A moment hierarchy for spins 5/2 on a 10-site fragment of the triangular lattice

All 10 sites have spin s = 5/2. H = Σ J Sᵢ·Sⱼ over 15 bonds:
J = 1 on 1–2, 1–3, 2–3, 2–5, 2–6, 3–6, 3–7, 4–5, 4–9, 5–6, 5–9, 6–7, 7–8, 7–10, 8–10
It has 6.0×10⁷ states and 8 site symmetries. Enclose its ground-state energy E₀.

Bounds are rounded outwards (lower ones down, upper ones up). Gaps and percentages come from the printed bounds.

Luttinger–Tisza. As a matrix, J + diag(μ) ⪰ 0 for μ = 1 on {1,4,8,9,10} and 2 on {2,3,5,6,7}. Then H + ½Σ μSᵢ² is a sum of squares, and E₀ ≥ −½Σ μ s(s+1) = −½(5×1×8.75 + 5×2×8.75) ≥ −65.625. With s² instead, unentangled states have ⟨H⟩ ≥ −46.875.

Or split H into solvable pieces and their symmetry images, and add up the minima. S(A) sums the spins on the sites A:
  0.5 S(1,2,3)² ≥ 0.5×(1/2)×(3/2) = 0.375
  0.5 S(2,5,6)² ≥ 0.5×(1/2)×(3/2) = 0.375; likewise S(3,6,7)²
  0.5 S(4,5,9)² ≥ 0.5×(1/2)×(3/2) = 0.375; likewise S(7,8,10)²
Subtract the squares' s(s+1) terms, 7.5×8.75 = 65.625. So E₀ ≥ 0.375 + 2×0.375 + 2×0.375 − 65.625 = −63.75. Luttinger–Tisza's optimum would make 0.5 S(1,2,3)² ≈ 0.00, below its minimum.

From above, couple spins of sizes a and b to c (a ⊗ b → c), step by step. In a coupled state Sᵢ acts as gᵢS(A) (projection theorem), with g = 1 at first. Joining A to B adds the energy K times the product S(A)·S(B), where K = Σ J gᵢgⱼ over the bonds between them:
  Align S(1,6) to 5: g = 1/2.
  S₄ with S₉, 5/2 ⊗ 5/2 → 1: product (2 − 8.75 − 8.75)/2 = −7.75, K = 1, energy −7.75; g scales by 1/2 and 1/2.
  S₈ with S₁₀, 5/2 ⊗ 5/2 → 2: product (6 − 8.75 − 8.75)/2 = −5.75, K = 1, energy −5.75; g scales by 1/2 and 1/2.
  S(4,9) with S₅, 1 ⊗ 5/2 → 3/2: product (3.75 − 2 − 8.75)/2 = −3.5, K = 2×1×(1/2) = 1, energy −3.5; g scales by (2 − 3.5)/3.75 = −2/5 and 7/5.
  S₃ with S(4,5,9), 5/2 ⊗ 3/2 → 4: product (20 − 8.75 − 3.75)/2 = 3.75, K = 0, energy 0; g scales by (8.75 + 3.75)/20 = 5/8 and 3/8.
  S(1,6) with S(3,4,5,9), 5 ⊗ 4 → 4: product (20 − 30 − 20)/2 = −15, K = 2×1×(1/2)×(5/8) + 1×(1/2)×(21/40) = 0.8875, energy −13.3125; g scales by (30 − 15)/20 = 3/4 and 1/4.
  S(1,3,4,5,6,9) with S₂, 4 ⊗ 5/2 → 3/2: product (3.75 − 20 − 8.75)/2 = −12.5, K = 2×1×(3/8) + 1×(5/32) + 1×(21/160) = 1.0375, energy −415/32; g scales by (20 − 12.5)/3.75 = 2 and −1.
  S(1…6,9) with S(8,10), 3/2 ⊗ 2 → 7/2: product (15.75 − 3.75 − 6)/2 = 3, K = 0, energy 0; g scales by (3.75 + 3)/15.75 = 3/7 and 4/7.
  S(1…6,8,9,10) with S₇, 7/2 ⊗ 5/2 → 1: product (2 − 15.75 − 8.75)/2 = −11.25, K = 1×(15/112) + 1×(9/28) + 2×1×(2/7) = 115/112, energy −5175/448.
So E₀ ≤ −7.75 − 5.75 − 3.5 − 13.3125 − 415/32 − 5175/448 < −54.832, with S = 1.

Matrix-product states of spin 1 keeping 10, 30, 100 and 122 multiplets (3 s) certify E₀ ≤ −57.240, −57.366, −57.368 and −57.368. From below, minimize ⟨H⟩ over moments that obey ⟨O†O⟩ ≥ 0 for O in a growing span of operators, and two commutator conditions that any ground state meets. Quadratics are Sᵢ·Sⱼ, Sᵢ×Sⱼ and the symmetric traceless tensors SᵢᵃSⱼᵇ (also with i = j). Gaps are relative to the best trial energy, −57.368:
  the identity and the 10 spins, which is Luttinger–Tisza with the best μ (17 moments, <0.1 s): E₀ ≥ −65.625, gap 14%
  + quadratics on the 15 bonds (149 moments, <0.1 s): E₀ ≥ −59.081, gap 3.0%
  + quadratics on 29 pairs within distance 2 (254 moments, 0.2 s): E₀ ≥ −58.752, gap 2.4%
  + quadratics on all 45 pairs (290 moments, 0.2 s): E₀ ≥ −58.631, gap 2.2%
  + ⟨[H, Sᵢ·Sⱼ×Sₖ]⟩ = 0 (290 moments, 0.2 s): E₀ ≥ −58.539, gap 2.0%
  + ⟨[O†, [H, O]]⟩ ≥ 0 (290 moments, 0.9 s): E₀ ≥ −58.414, gap 1.8%
  + Sᵢ(Sⱼ·Sₖ) and Sᵢ·Sⱼ×Sₖ on connected sites (1087 moments, 2 s): E₀ ≥ −57.696, gap 0.57%
So −5.7696 ≤ E₀/10 ≤ −5.7368. Entanglement gains at least −46.875 + 57.368 = 10.493, and the enclosure's width, 0.328, is 3.1% of that.

The quadratics gain 6.994 in reaching −58.631. That bound falls to −59.549 (13% of the gain lost) without Sᵢ·Sⱼ, falls to −65.210 (94% of the gain lost) without Sᵢ×Sⱼ and falls to −58.643 (under 1% of the gain lost) without the tensors.

Uncertified mean ⟨Sᵢ·Sⱼ⟩ in the last relaxation (trial state in brackets), for 25 of the 45 pairs:
  distance 1: −4.74 (−4.85) on 2 pairs like 1–2, −2.10 (−1.79) on 2–3, −3.44 (−3.17) on 2 pairs like 2–5, −3.53 (−3.82) on 2 pairs like 2–6, −3.38 (−3.21) on 4 pairs like 4–5, −5.48 (−5.75) on 2 pairs like 4–9, −3.86 (−3.77) on 2 pairs like 5–6
  distance 2: −1.05 (−1.43) on 2 pairs like 1–5
  distance 3: 0.37 (0.30) on 4 pairs like 1–4
  distance 4: −0.30 (−0.45) on 4 pairs like 4–8
The pieces' gap of 11% arises as the trial state's unrounded correlations give 0.5 S(1,2,3)² ≈ 1.6 against 0.375, 0.5 S(2,5,6)² ≈ 2.4 against 0.375 and 0.5 S(4,5,9)² ≈ 0.95 against 0.375.

With ⟨H⟩ at most the trial energy, quadratics and commutators certify that in any ground state ⟨Sᵢ·Sⱼ⟩ on 2–3 is in [−5.15, 2.63], which leaves its sign open. Likewise S(S+1) ≤ 18.1, so the total spin is at most 3.